Exactly solvable pieces for the SU(3) Heisenberg model on the stacked kagome lattice, J = (1/2, 1)

SU(3) spins, each with three colours, sit on the infinite stacked kagome lattice (identical layers directly above each other). Its 3D cell has three sites (A1 to A3), and A2(0,1,0) is A2 shifted by (0,1,0) cells. Each cell's nine bonds form two symmetry classes:
class 1, J₁ = 1/2: A1–A2, A1–A2(0,1,0), A1–A3, A1–A3(−1,1,0), A2–A3, A2–A3(−1,0,0) (in a layer, making sheets)
class 2, J₂ = 1: A1–A1(0,0,1), A2–A2(0,0,1), A3–A3(0,0,1) (between layers, making chains)
H = Σ J Pᵢⱼ counts each bond once, and Pᵢⱼ swaps two sites' colours. Bound the ground-state energy per site, e.

Decimal bounds are rounded outwards (lower ones down, upper ones up). Gaps and percentages come from the printed numbers.

Let pₖ be the mean of ⟨P⟩ over class k. The classes have 2 and 1 bonds per site, so e = p₁ + p₂. An operator inequality on a small piece, averaged over its symmetry copies, constrains p₁ and p₂ in any state. Minimizing e under such constraints gives a lower bound. A piece's sites are numbered as listed. The sum C of all swaps within a set equals Σ (column − row) over the boxes of its Young diagram, which has at most three rows, and subsets' diagrams combine by the Littlewood–Richardson rule. Diagrams are given by row lengths, in the order of the C terms.

Single bonds allow −1 ≤ p₁, p₂ ≤ 1, so e ≥ −2, with the optimum p = (−1, −1).

Stars.
(a) On the four-arm star {A1, A2, A3, A1(0,0,1), A1(0,0,−1)}, P₁₂+P₁₃+P₁₄+P₁₅ = C(1…5) − C(2…5) has minimum −2, at [2,2,1] [2,2] (C = −2, 0) and [3,1,1] [3,1] (C = 0, 2), and next −1, at [4,1] [4] (C = 5, 6). Its bonds 1–2, 1–3 (class 1) and 1–4, 1–5 (class 2) give 2p₁ + 2p₂ ≥ −2, which the last optimum's −4 violates.
By (a), e = (1/2)(2p₁ + 2p₂) ≥ −1, now at p = (0, −1).

Simplices gain nothing, as p = (0, −1) still satisfies the one inequality kept for these pieces: 3p₁ ≥ −3, from equal weights on the triangle {A1, A2, A3}.

Complete multipartite pieces.
(b) On the square {A1, A2(0,0,1), A2, A1(0,0,1)} (opposite corners first), P₁₃+P₁₄+P₂₃+P₂₄ = C(1…4) − C(3,4) − C(1,2) has minimum −2, at [2,1,1] [2] [1,1] (C = −2, 1, −1) and [2,2] [2] [2] (C = 0, 1, 1), up to swapping like groups of sites, and next 0, for example at [2,1,1] [1,1] [1,1] (C = −2, −1, −1). Its bonds 1–3, 2–4 (class 1) and 1–4, 2–3 (class 2) give 2p₁ + 2p₂ ≥ −2, which the last optimum's −2 just meets.
They gain nothing, as p = (0, −1) still satisfies the one inequality kept for these pieces.

Pieces with weighted inner bonds gain nothing, as p = (0, −1) still satisfies all 5 inequalities kept for these pieces, which aren't listed here.

Trial states give upper bounds.
A group of n sites, antisymmetrized in n colours, has P = −1 inside. Between groups of n and m sites with s colours in common, ⟨P⟩ = s/(nm).
Colour {A1, A1(0,0,1), A1(0,0,−1)} with 1,2,3, {A2, A2(0,0,1), A2(0,0,−1)} with 1,2,3 and {A3, A3(0,0,1), A3(0,0,−1)} with 1,2,3, and repeat by (1,0,1), (1,−1,−1) and (0,1,−1). Then p₁ = 1/3 and p₂ = (6 × (−1) + 3 × 1/3)/9 = −5/9, so e ≤ −2/9 < −0.2222.
Random colours have e = 2/3, and the trial state gains 8/9 on that.

Each row keeps the pieces above it, except in the last column. Gaps run from the exact fractions above to the −2/9 of the trial state, relative to that gain.
pieces added | inequalities kept for these pieces (the strongest for each left side) | e ≥ | gap | e ≥ from these and single bonds
single bonds | 4 | −2.0000 | 200% | −2.0000
stars | 6 | −1.0000 | 88% | −1.0000
simplices | 1 | −1.0000 | 88% | −2.0000
complete multipartite pieces | 1 | −1.0000 | 88% | −1.0000
pieces with weighted inner bonds | 5 | −1.0000 | 88% | −2.0000
The last column also rests on:
  for complete multipartite pieces, e = (1/2)(2p₁ + 2p₂) ≥ −1
Of the inequalities kept in all rows together, ten aren't printed above, as no bound in the table needs them.

So −1.0000 ≤ e ≤ −0.2222. With e ≤ −2/9, single bonds and the lettered inequalities force p₁ ≤ 0.778; p₂ ≤ 0.778.

Varying J₁ alone also uses:
  4p₁ ≥ −2, from equal weights on the four-arm star {A1, A2, A3, A2(0,1,0), A3(−1,1,0)}
  4p₁ + 2p₂ ≥ −2, from equal weights on the six-arm star {A1, A2, A3, A1(0,0,1), A1(0,0,−1), A2(0,1,0), A3(−1,1,0)}
The bound is then a broken line:
J₁ | optimal p | e ≥
0 to 1 | (0, −1) | −1
1 to 2 | (−1/2, 0) | −J₁